An exciton screened by a two-dimensional electron gas in a magnetic field

Static Thomas–Fermi screening with length r₀ = 5 gives v = 1/r − ∫₀^∞ e^(−t) dt/√(r² + 25t²). In excitonic units the relative motion in the continuum plane has H = −½∇² + V, with V = −v + 0.005r² for equal masses and zero pseudomomentum in a field B = 0.2. Enclose E, the lowest level with angular momentum m = 1.

Bounds are rounded outwards (lower ones down, upper ones up), and coefficients so as to raise the parabola. Gaps and percentages come from the printed numbers.

On radial functions, with measure r dr, H = −½(d²/dr² + (1/r)d/dr) + 0.5/r² + V. Near 0, v ≈ 1/r − 0.2 ln(5.615/r), and far out v ≈ 25/r³ − 5625/r⁵. Since V ≥ −1/r, the Coulomb level with no nodes, n = 3/2, gives E ≥ −1²/(2·1.5²) = −2/9. V is concave in r², so it lies below the parabola −0.1587 + 0.01041r² that touches at r = 3.7. Its frequency is ω = √0.02082, so E ≤ −0.1587 + 2ω ≤ 0.1299.

The positive function ψ = r (r + 0.065)^(−0.01755) exp(−0.56r) has
  Hψ/ψ = V − 0.1568 + 1.245/r − 0.414828/(r + 0.065) − 0.00892900125/(r + 0.065)².
Interval arithmetic shows that this exceeds 0.044 everywhere, so by Barta's theorem E does too.
Some values, each from the unrounded v:
r | r·v | V | parabola | Hψ/ψ
0.09 | 0.925 | −10.3 | −0.159 | 0.348
0.3 | 0.821 | −2.74 | −0.158 | 0.0539
0.8 | 0.666 | −0.829 | −0.152 | 0.0790
2 | 0.462 | −0.211 | −0.117 | 0.0517
3 | 0.363 | −0.0761 | −0.0650 | 0.0458
5 | 0.245 | 0.0759 | 0.102 | 0.0859
8 | 0.154 | 0.301 | 0.508 | 0.248
20 | 0.0452 | 2.00 | 4.01 | 1.88

Temple's E ≥ ⟨H⟩ − variance/(ρ − ⟨H⟩) needs a floor ρ under all but one level of m = 1. Counting nodes in a staircase below V gives ρ = 0.29. The trial φ = r (1 − (7/150)r)exp(−0.62r) has Hφ = r (−817/3750 + (6727/750000)r)exp(−0.62r) + (V + 1/r)φ, so ⟨H⟩ ≈ 0.2274927 − 0.2126163 + 0.0543607 = 0.0692371, the first term being kinetic, with variance 0.00251. Subtracting 0.00251/0.221 gives E ≥ 0.057.

Lehmann's and Ritz's bounds from r (1 + (α − 2/3)r)exp(−αr), with a geometric sequence of α chosen afresh in each row. The moments (uncertified) are Ritz's, and the variance is that of the mixture with the highest Temple bound. Gaps are relative to the last ⟨v⟩.
functions | first α | ratio | ⟨r⟩ | ⟨v⟩ | variance | lower | upper | gap/⟨v⟩ | seconds, given the α
1 | 0.62 | – | 2.95 | 0.213 | 0.0025 | 0.057 | 0.070 | 0.069 | 0.009
2 | 0.88 | 1.3 | 3.09 | 0.188 | 2.0e-4 | 0.06507 | 0.06598 | 0.0048 | 0.01
3 | 0.63 | 1.2 | 3.06 | 0.188 | 4.6e-5 | 0.06544 | 0.06558 | 7.4e-4 | 0.02
5 | 0.7 | 1.3 | 3.06 | 0.188 | 1.0e-5 | 0.065514 | 0.065555 | 2.2e-4 | 0.02
8 | 0.7 | 1.2 | 3.06 | 0.188 | 2.5e-7 | 0.0655437 | 0.0655449 | 6.4e-6 | 0.03
12 | 0.6 | 1.2 | 3.06 | 0.188 | 3.6e-8 | 0.06554456 | 0.06554472 | 8.5e-7 | 0.04

So 0.06554456 ≤ E ≤ 0.06554472. Half of the variance comes from r < 1.1 with one function, and from r < 2.0 with 12. Relative to ⟨v⟩, the earlier lower bounds fall short of the best upper one by 153% (Coulomb) and 11% (Barta).

Varying r₀:
r₀ | parabola | lower | upper
1.75 | 0.1793 | 0.14986 | 0.14987
3.5 | 0.1506 | 0.09832 | 0.09834
5 | 0.1299 | 0.06554 | 0.06555
7 | 0.108 | 0.03322 | 0.03323
14 | 0.0609 | −0.02994 | −0.02993